Free energy of the spin-½ anisotropic XY ferromagnet in a field on the square-centred square–octagon lattice with two types of bond at T = 5

The infinite square-centred square–octagon lattice has sites A to E in each cell (x,y). With a bare letter meaning cell 0, the bonds of type 1 are the translates of A–C, A–E(0,−1), B–C, B–D(−1,0), C–D and C–E; those of type 2 are the translates of A–B, A–D, B–E and D–E. Each site has Pauli matrices X, Y, Z, and H is the sum of −2 XᵢXⱼ − YᵢYⱼ over bonds of type 1, −XᵢXⱼ − (1/2) YᵢYⱼ over bonds of type 2 and −Zᵢ over sites. Bound f = −T ln tr e^(−H/T) per site.

Bounds are rounded outwards (lower ones down, upper ones up). Gaps and their scale Δ come from the printed numbers, and Δ is rounded up.

Cover the lattice with copies of a tile of N sites. The product of their Gibbs states gives Nf ≤ −T ln tr e^(−H_tile/T) + ⟨cut bonds⟩ (Gibbs–Bogoliubov). For a lower bound, put bonds related by H's symmetries in one class, and divide each coupling in the tile by the share of its class that the tiles keep. H is then the mean of that tiling's symmetric images, and as f is concave in H, Nf is at least the scaled tile's free energy.

The tile 1 = A, 2 = B, 3 = C, 4 = D, 5 = E has the trace e^(2.62) + e^(2.56) + e^(1.65) + 2e^(1.07) + e^(1.03) + … ≈ 64.23, and the cut bonds average zero, so f ≤ −4.1624. It lacks a class of bond, and so gives no lower bound.

These are the bounds from the tiles found to keep the most squared coupling, with times that leave out that search.
N | bonds kept | f ≥ | f ≤ | time
5 | 8 of 10 | – | −4.1624 | 0.01 s
10 | 17 of 20 | −4.7320 | −4.2066 | 0.5 s

Now order the sites by y, then x, then letter. Give each a shield, a few earlier sites, and let h be its bonds to earlier sites plus its field. By strong subadditivity, f is at least the mean over sites of ⟨h⟩ − T[S(site and shield) − S(shield)]. Each term alone is at least −T ln λmax(R), where R is e^(−h/T) traced over the site.
A has the earlier neighbour E(0,−1), and R has eigenvalues 2.236, 2.258. Its shield then grows by D(−1,0), E(1,−1), E(−1,0).
B has the earlier neighbours A, D(−1,0), and R has eigenvalues 2.092, 2.175, 2.428, 2.512. Its shield then grows by E(1,−1), E(−1,0).
C has the earlier neighbours B, A, and R has eigenvalues 2.040, 2.211, 2.729, 2.900. Its shield then grows by E(1,−1), E(−1,0).
D has the earlier neighbours C, A, and R has eigenvalues 2.092, 2.175, 2.428, 2.512. Its shield then grows by B, E(1,−1).
E has the earlier neighbours D, C, B, and R has eigenvalues 2.085, 2.087, 2.236, 2.258, 2.286, 2.313, 2.796, 2.800. Its shield then grows by E(−1,0).
So −ln(2.258 × 2.512 × 2.900 × 2.512 × 2.800) gives f ≥ −4.76. The Markov entropy decomposition instead minimizes that mean over density matrices that agree wherever their images under H's symmetries overlap, with shields grown to k sites. Its gap to the best tiling's f ≤ −4.2066 is given relative to Δ = 0.889, the most that the best lower bound lets f lie below −T ln 2.
k | unknown averages | f ≥ | gap/Δ | time
1 | 54 | −4.4503 | 27% | 0.2 s
2 | 64 | −4.4036 | 22% | 0.2 s
3 | 191 | −4.3848 | 20% | 0.3 s
4 | 988 | −4.3542 | 17% | 3 s

These are some uncertified averages in the density matrices that attain those bounds.
average | k = 1 | k = 2 | k = 4
⟨XX⟩ on A, C | 0.525 | 0.506 | 0.492
⟨YY⟩ on A, C | 0.181 | 0.184 | 0.180
⟨XX⟩ on A, E(0,−1) | 0.466 | 0.457 | 0.378
⟨YY⟩ on A, E(0,−1) | 0.148 | 0.138 | 0.179
⟨XX⟩ on A, B | 0.463 | 0.429 | 0.368
⟨YY⟩ on A, B | 0.110 | 0.109 | 0.110
⟨Z⟩ on A | 0.149 | 0.150 | 0.155
⟨Z⟩ on C | 0.131 | 0.132 | 0.132
⟨XX⟩ on A, D(−1,0) | 0.884 | 0.430 | 0.158

With translations as the only lattice symmetry, k = 3 gives −4.3901. For comparison, the high-temperature series −T ln 2 − 4T⁻¹ − (18/5)T⁻² + (637/120)T⁻³ is no bound. It is set beside the bounds on f here.
T | k = 3 ≥ | tiles ≤ | series
20 | −14.073 | −14.033 | −14.071
10 | −7.368 | −7.287 | −7.362
5 | −4.385 | −4.206 | −4.367
5/2 | −3.489 | −3.117 | −3.569
5/4 | −3.409 | −2.877 | −3.653